Four strictly correlated electrons in a row of two Gaussian dots

On a continuous line, the density ρ is a sum of normalized peaks, with weights 3 for exp(−0.25x²) and 1 for exp(−(x − 4)²). Pairs at distance d repel with w = exp(−d/5)/d. V is the least mean repulsion of any plan, a joint distribution of the four positions with density ρ.

Bounds on the repulsion are rounded outwards (lower ones down, upper ones up), but the terms of a sum to the nearest. Gaps come from the printed numbers.

Let N(x) be the mean number to the left of x. For falling, convex w, Seidl's plan is optimal (Colombo, De Pascale and Di Marino): draw t uniformly from (0, 1), and put the electrons where N(x) = t, t + 1, t + 2 and t + 3. It keeps the count in every interval as steady as whole numbers allow. Here the electrons' territories meet at x = −0.61, 0.61 and 2.90.

To bound its energy, cut t into K equal slices. Since w is convex, a pair's mean repulsion in a slice is at least w at its mean distance (Jensen), and at most the chord of w there, drawn across all distances that the positions' ranges allow (w at the least, if they are unbounded). For K = 5, with the chords from unrounded positions:
t | ranges of the positions | mean positions | repulsion ≥ | ≤
0 to 0.2 | −∞ to −2.12, −0.61 to −0.36, 0.61 to 0.88, 2.90 to 3.46 | −2.743, −0.482, 0.743, 3.205 | 0.2814 + 0.1429 + 0.0512 + 0.6389 + 0.1297 + 0.2482 ≥ 1.492 | 1.844
0.2 to 0.4 | −2.12 to −1.57, −0.36 to −0.12, 0.88 to 1.19, 3.46 to 3.84 | −1.824, −0.238, 1.031, 3.655 | 0.4591 + 0.1979 + 0.0610 + 0.6114 + 0.1179 + 0.2255 ≥ 1.672 | 1.769
0.4 to 0.6 | −1.57 to −1.19, −0.12 to 0.12, 1.19 to 1.57, 3.84 to 4.19 | −1.372, 0.000, 1.372, 4.012 | 0.5540 + 0.2105 + 0.0633 + 0.5540 + 0.1117 + 0.2234 ≥ 1.716 | 1.810
0.6 to 0.8 | −1.19 to −0.88, 0.12 to 0.36, 1.57 to 2.11, 4.19 to 4.60 | −1.0315, 0.2377, 1.8197, 4.3823 | 0.6113 + 0.1983 + 0.0626 + 0.4607 + 0.1053 + 0.2337 ≥ 1.671 | 1.774
0.8 to 1 | −0.88 to −0.61, 0.36 to 0.61, 2.11 to 2.90, 4.60 to ∞ | −0.743, 0.482, 2.499, 4.993 | 0.6389 + 0.1613 + 0.0554 + 0.3312 + 0.0899 + 0.2435 ≥ 1.520 | 1.814

Averaging over the slices, with the last upper bound standing for V in gap/V:
K | V ≥ | V ≤ | gap/V | time
1 | 1.55 | no bound | – | <0.01 s
2 | 1.59 | 2.88 | 80% | 0.01 s
5 | 1.6142 | 1.8022 | 12% | 0.02 s
20 | 1.6206 | 1.6362 | 0.96% | 0.07 s
100 | 1.62137 | 1.62259 | 0.075% | 0.4 s
500 | 1.621444 | 1.621573 | 0.0080% | 2 s

The dual certificate is the Kantorovich potential u, whose slope at x is the leftward force from the other electrons when one is at x. With u(−∞) = 0, uncertified and from unrounded positions:
x | ρ | N(x) | the others | u′ | u
−3.5 | 0.040 | 0.020 | −0.6, 0.6, 3.0 | 0.17 | 0.34
−3 | 0.089 | 0.051 | −0.5, 0.7, 3.1 | 0.23 | 0.44
−2.5 | 0.18 | 0.116 | −0.5, 0.8, 3.3 | 0.33 | 0.58
−2 | 0.31 | 0.236 | −0.3, 0.9, 3.5 | 0.46 | 0.77
−1.5 | 0.48 | 0.433 | −0.1, 1.2, 3.9 | 0.62 | 1.05
−1 | 0.66 | 0.719 | 0.3, 1.9, 4.4 | 0.74 | 1.39
−0.5 | 0.80 | 1.086 | −2.7, 0.7, 3.2 | 0.52 | 1.75
0 | 0.85 | 1.500 | −1.4, 1.4, 4.0 | 0.05 | 1.89
0.5 | 0.80 | 1.914 | −0.7, 2.6, 5.0 | −0.39 | 1.80
1 | 0.66 | 2.281 | −1.9, −0.3, 3.6 | −0.59 | 1.53
1.5 | 0.48 | 2.567 | −1.2, 0.1, 4.1 | −0.47 | 1.26
2 | 0.32 | 2.766 | −0.9, 0.3, 4.5 | −0.30 | 1.07
2.5 | 0.24 | 2.901 | −0.7, 0.5, 4.9 | −0.16 | 0.96
3 | 0.30 | 3.028 | −3.3, −0.6, 0.6 | −0.25 | 0.88
3.5 | 0.48 | 3.220 | −2.1, −0.3, 0.9 | −0.21 | 0.77
4 | 0.58 | 3.493 | −1.4, 0.0, 1.4 | −0.20 | 0.66
4.5 | 0.44 | 3.758 | −0.9, 0.3, 2.0 | −0.21 | 0.56
5 | 0.21 | 3.921 | −0.7, 0.5, 2.6 | −0.22 | 0.45
5.5 | 0.060 | 3.983 | −0.6, 0.6, 2.8 | −0.18 | 0.35

Moving the peaks, with their shapes fixed (K = 200):
centres | V ≥ | V ≤
0, 2 | 2.45276 | 2.45349
0, 3 | 1.91484 | 1.91539
0, 6 | 1.37817 | 1.37858
0, 8 | 1.28933 | 1.28985